An angle-dependent inverse-square term in two dimensions

(a) In polar coordinates in two dimensions, let K = −∇² − 4/r + V(θ)/r² with V = 2 − (1/5) cos θ − (1/2) cos 2θ − (1/2) cos 3θ (ħ²/2m = 1). Decide whether K is bounded below among states odd in θ, and if so enclose its lowest energy E₀ there.
(b) As in (a), with V = 2 − (1/5) cos θ − (1/2) cos 2θ − cos 3θ.
(c) As in (a), with V = 2 − (1/5) cos θ − (1/2) cos 2θ − 2 cos 3θ.

Bounds are rounded outwards (lower ones down, upper ones up). Gaps and percentages come from the rounded numbers as printed.

(a) Let Λ be the lowest level among states odd in θ of the angular operator H = −d²/dθ² + V. The radial problem has Λ/r², so by Hardy's inequality K is bounded below in this sector if Λ > 0, and not if Λ < 0. Writing ψ = f(θ) sin θ turns H into −Δ + V on f, where Δf = f″ + 2f′ cot θ, with weight sin²θ, and V gains the constant 1. With c = cos θ ∈ [−1, 1] and the constant 1 included, V = −2c³ − c² + 13c/10 + 7/2.

For real W(θ), integrating ‖f′ + Wf‖² by parts gives H = A†A + U, with A = d/dθ + W and U = V + div W − W², where div W = W′ + 2W cot θ. As A†A ≥ 0, Λ ≥ inf U, and a number lies under U if the difference can be written with no negative term. With W = (bc² + ac) sin θ, U = b²c⁶ + 2abc⁵ + (a² − b²)c⁴ + (−2ab + 5b − 2)c³ + (−a² + 4a − 1)c² + (13/10 − 2b)c + 7/2 − a, and inf U is largest near a = 0.422 and b = 0.482. For W = (2c²/5 + 2c/5) sin θ,
  div W = 2c³ + 8c²/5 − 4c/5 − 2/5 and W² = −4c⁶/25 − 8c⁵/25 + 8c³/25 + 4c²/25
  U = 4c⁶/25 + 8c⁵/25 − 8c³/25 + 11c²/25 + c/2 + 31/10
  U − 149/50 = (4/25)c⁴(c + 1)² + (c + 1/2)²[(1 − c)(4c/25 + 8/25) + 7/100] + (1/4)(c + 3/10)² ≥ 0
so Λ ≥ 149/50 = 2.98.

Take f = 1 − c/5, so that f′ = (1/5) sin θ. Averaging over the normalized measure, ⟨cⁿ⁺²⟩/⟨cⁿ⟩ = (n + 1)/(n + 4) and odd moments vanish, so ⟨c²⟩ = 1/4 and ⟨c⁴⟩ = 1/8. Then
  norm = ⟨c²/25 − 2c/5 + 1⟩ = 1/100 + 1 = 101/100
  kinetic = ⟨−c²/25 + 1/25⟩ = −1/100 + 1/25 = 3/100
  potential = ⟨−2c⁵/25 + 19c⁴/25 − 387c³/250 − 69c²/50 − c/10 + 7/2⟩ = 19/200 − 69/200 + 7/2 = 13/4
and Λ ≤ (3/100 + 13/4)/(101/100) = 328/101 < 3.2476.

So K is bounded below in this sector. Its Friedrichs extension has E₀ = −16/(1 + 2√Λ)², which increases with Λ: E₀ ≥ −16/(1 + 2√(149/50))² > −0.8071 and E₀ ≤ −16/(1 + 2√(328/101))² < −0.7547.

So −0.8071 ≤ E₀ ≤ −0.7547, a gap of 6.9% of the binding energy. Numerically (uncertified) E₀ ≈ −0.75793. On the same scale the lower bound misses it by 6.5%, and the upper by 0.43%.

(b) With c = cos θ ∈ [−1, 1] and the constant 1 included, V = −4c³ − c² + 14c/5 + 7/2.

With W = (bc² + ac) sin θ, U = b²c⁶ + 2abc⁵ + (a² − b²)c⁴ + (−2ab + 5b − 4)c³ + (−a² + 4a − 1)c² + (14/5 − 2b)c + 7/2 − a, and inf U is largest near a = 0.650 and b = 0.982. For W = (c² + 2c/3) sin θ,
  div W = 5c³ + 8c²/3 − 2c − 2/3 and W² = −c⁶ − 4c⁵/3 + 5c⁴/9 + 4c³/3 + 4c²/9
  U = c⁶ + 4c⁵/3 − 5c⁴/9 − c³/3 + 11c²/9 + 4c/5 + 17/6
  U − 27/10 = (c + 1)[(c + 1/3)²[(c + 1)[(c − 2/3)² + 1/9] + 415/756] + (5/756)(c + 19/15)²] ≥ 0
so Λ ≥ 27/10 = 2.7.

Take f = 1 − c/4, so that f′ = (1/4) sin θ. Averaging over the normalized measure, ⟨cⁿ⁺²⟩/⟨cⁿ⟩ = (n + 1)/(n + 4) and odd moments vanish, so ⟨c²⟩ = 1/4 and ⟨c⁴⟩ = 1/8. Then
  norm = ⟨c²/16 − c/2 + 1⟩ = 1/64 + 1 = 65/64
  kinetic = ⟨−c²/16 + 1/16⟩ = −1/64 + 1/16 = 3/64
  potential = ⟨−c⁵/4 + 31c⁴/16 − 133c³/40 − 349c²/160 + 21c/20 + 7/2⟩ = 31/128 − 349/640 + 7/2 = 1023/320
and Λ ≤ (3/64 + 1023/320)/(65/64) = 1038/325 < 3.1939.

So K is bounded below in this sector. Its Friedrichs extension has E₀ = −16/(1 + 2√Λ)², which increases with Λ: E₀ ≥ −16/(1 + 2√(27/10))² > −0.8709 and E₀ ≤ −16/(1 + 2√(1038/325))² < −0.7646.

So −0.8709 ≤ E₀ ≤ −0.7646, a gap of 14% of the binding energy. Numerically (uncertified) E₀ ≈ −0.76890. On the same scale the lower bound misses it by 13%, and the upper by 0.56%.

(c) With c = cos θ ∈ [−1, 1] and the constant 1 included, V = −8c³ − c² + 29c/5 + 7/2.

With W = (bc² + a) sin θ, U = b²c⁶ + (2ab − b²)c⁴ + (5b − 8)c³ + (a² − 2ab − 1)c² + (3a − 2b + 29/5)c + 7/2 − a², and inf U is largest near a = −0.774 and b = 1.51. For W = (13c²/8 − 7/8) sin θ,
  div W = 65c³/8 − 47c/8 and W² = −169c⁶/64 + 351c⁴/64 − 231c²/64 + 49/64
  U = 169c⁶/64 − 351c⁴/64 + c³/8 + 167c²/64 − 3c/40 + 175/64
  U − 49/20 = (c + 1)[(1 − c)[(169/64)c²(c + 1)(1 − c) + 13c²/64 + (15/64 − c/8)] + 1/20] ≥ 0
so Λ ≥ 49/20 = 2.45.

Take f = 1 − c/2, so that f′ = (1/2) sin θ. Averaging over the normalized measure, ⟨cⁿ⁺²⟩/⟨cⁿ⟩ = (n + 1)/(n + 4) and odd moments vanish, so ⟨c²⟩ = 1/4 and ⟨c⁴⟩ = 1/8. Then
  norm = ⟨c²/4 − c + 1⟩ = 1/16 + 1 = 17/16
  kinetic = ⟨−c²/4 + 1/4⟩ = −1/16 + 1/4 = 3/16
  potential = ⟨−2c⁵ + 31c⁴/4 − 111c³/20 − 237c²/40 + 23c/10 + 7/2⟩ = 31/32 − 237/160 + 7/2 = 239/80
and Λ ≤ (3/16 + 239/80)/(17/16) = 254/85 < 2.989.

So K is bounded below in this sector. Its Friedrichs extension has E₀ = −16/(1 + 2√Λ)², which increases with Λ: E₀ ≥ −16/(1 + 2√(49/20))² = −16/(1 + 7√5/5)² > −0.938 and E₀ ≤ −16/(1 + 2√(254/85))² < −0.805.

So −0.938 ≤ E₀ ≤ −0.805, a gap of 16% of the binding energy. Numerically (uncertified) E₀ ≈ −0.8198. On the same scale the lower bound misses it by 14%, and the upper by 1.8%.